Delsarte–Yudin bounds for 28 particles on a circle with the flat-topped repulsion exp(−(r/0.6)⁸)

N = 28 classical particles lie on the unit circle in ℝ², and r is the chord between two. The energy E sums exp(−(r/0.6)⁸) over all 378 pairs, and E₀ is its minimum. Particles may coincide.

Bounds are rounded outwards (lower ones down, upper ones up). Gaps and the slack on the trial come from the printed bounds.

Write exp(−(r/0.6)⁸) as f(t), with t = x·y = 1 − r²/2. For a pair at the angle θ put P_k(t) = cos kθ. By the addition theorem, each structure factor S_k = 1 + (1/14) Σ_pairs P_k(t) is a sum of squares. For h = Σ c_k P_k,
E = 392 c₀ − 14 h(1) + Σ_pairs (f − h) + 14 Σ_(k≥1) c_k S_k,
so E₀ ≥ 392 c₀ − 14 h(1) if h ≤ f and c₁, c₂, … ≥ 0. Numerically f = 0.183 + 0.344 P₁ + 0.286 P₂ + 0.203 P₃ + 0.112 P₄ + 0.0306 P₅ − 0.0283 P₆ − 0.0588 P₇ − 0.0623 P₈ + … The negative P₆ term rules out h = f.

Linear programs find h, and interval arithmetic proves h ≤ f. The dual optimum (uncertified) gives a particle w partners at each contact point t, and its first negative S_k shows the least degree worth trying next. Up to degree 2 nothing beats h = 0 noticeably.
degree | t (w) with w ≥ 0.01 | f(t) | lower bound | next S_k ≤ −0.002 (k ≤ 30) | seconds
3 | −0.713 (13.8), 0.673 (13.2) | <10⁻¹², 2×10⁻⁵ | 0.003 | S₄ = −26 | 0.05
4 | −1 (5.5), −0.328 (11), 0.762 (10), 1 (0.47) | <10⁻¹², <10⁻¹², 0.047, 1 | 13.1 | S₅ = −24 | 0.06
5 | −0.876 (9), −0.073 (8.7), 0.755 (7.6), 1 (1.8) | <10⁻¹², <10⁻¹², 0.032, 1 | 28.11 | S₆ = −17 | 0.03
7 | −0.948 (5.8), −0.55 (6.1), 0.117 (6.4), 0.744 (6.5), 1 (2.3) | <10⁻¹², <10⁻¹², <10⁻¹², 0.017, 1 | 33.26 | S₁₀ = −7.1 | 0.03
10 | −1 (1.7), −0.909 (4.5), −0.528 (5.7), 0.121 (6.3), 0.744 (6.5), 1 (2.3) | <10⁻¹², <10⁻¹², <10⁻¹², <10⁻¹², 0.017, 1 | 33.29 | S₁₁ = −6.8 | 0.04
14 | −1 (1.4), …, 0.087 (5.4), 0.305 (1), 0.745 (6.4), 1 (2.3) | <10⁻¹², …, <10⁻¹², <10⁻¹², 0.018, 1 | 33.45 | S₁₅ = −6.8 | 0.05
30 | −1 (0.3), …, 0.402 (0.33), 0.565 (0.16), 0.744 (6.3), 1 (2.3) | <10⁻¹², …, <10⁻¹², <10⁻¹², 0.017, 1 | 33.56 | – | 0.1

The best of 300 descents puts the particles on 8 sites, to within r = 0.02: 4 sites holding 4 and 4 sites holding 3. Pairs of sites lie at t = −1.000 (×4), −0.717 (×1), −0.714 (×2), −0.707 (×2), −0.700 (×2), −0.697 (×1), −0.010 (×2), −0.005 (×2), 0.005 (×2), 0.010 (×2), 0.704 (×3), 0.707 (×2), 0.711 (×3). Its S_k start 0.22, 2.3×10⁻⁵, 0.040, 4.9×10⁻⁵, 0.045, 0.00027, 0.40, 28. Its verified energy gives 33.56 ≤ E₀ ≤ 36.09. Random positions average 68.99, so the correlation energy (the amount that the upper bound saves) is 32.90. Relative to the correlation energy, the gap is 110% at degree 3, 70% at 4, 24% at 5, 8.6% at 7, 8.5% at 10, 8.0% at 14 and 7.7% at 30.

A short certificate is exactly
h = 0.1199 + 0.237 P₁ + 0.218 P₂ + 0.18 P₃ + 0.129 P₄ + 0.075 P₅ + 0.033 P₆ + 0.008 P₇,
with h ≤ f proved on 22 subintervals. It has h(1) = 0.9999 against f(1) = 1, so E₀ ≥ 33.00. Its slack on the trial is 3.09. From unrounded values, the S_k supply 30.4% of that, including S₁ (24.1%) and S₃ (3.3%). The table shares out the rest, assigning the trial's pairs to the nearest local minimum of f − h.
t | P₁, P₂, P₃, P₄, P₅, P₆, P₇ | f | h | pairs | share of slack
−1 | −1, 1, −1, 1, −1, 1, −1 | <10⁻¹² | −0.0001 | 48 | 0.2%
−0.517 | −0.517, −0.465, 0.998, −0.567, −0.412, 0.993, −0.615 | <10⁻¹² | −0.0006 | 97 | 6.4%
0.113 | 0.113, −0.974, −0.333, 0.899, 0.536, −0.778, −0.712 | <10⁻¹² | −0.0009 | 98 | 6.7%
0.744 | 0.744, 0.107, −0.585, −0.977, −0.869, −0.316, 0.399 | 0.0167 | 0.0158 | 99 | 56.2%
1 | 1, 1, 1, 1, 1, 1, 1 | 1.0000 | 0.9999 | 36 | 0.1%

The same h gives E₀ ≥ 0.05995N² − 0.49995N for every N.
N | lower | trial's sites × occupancy | upper
26 | 27.52 | 2×4 + 6×3 | 30.08
27 | 30.20 | 3×4 + 5×3 | 33.09
28 | 33.00 | 4×4 + 4×3 | 36.09
29 | 35.91 | 3×4 + 5×3 + 1×2 | 39.05
30 | 38.95 | 3×4 + 6×3 | 41.62

Must particles come close? If all pairs have r ≥ r₀, h ≤ f is only needed there, and degree 30 gives E ≥ 33.70 for r₀ = 0.02, E ≥ 34.63 for r₀ = 0.05 and E ≥ 41.72 for r₀ = 0.1. The last exceeds the upper bound, so every ground state has a pair with r < 0.1.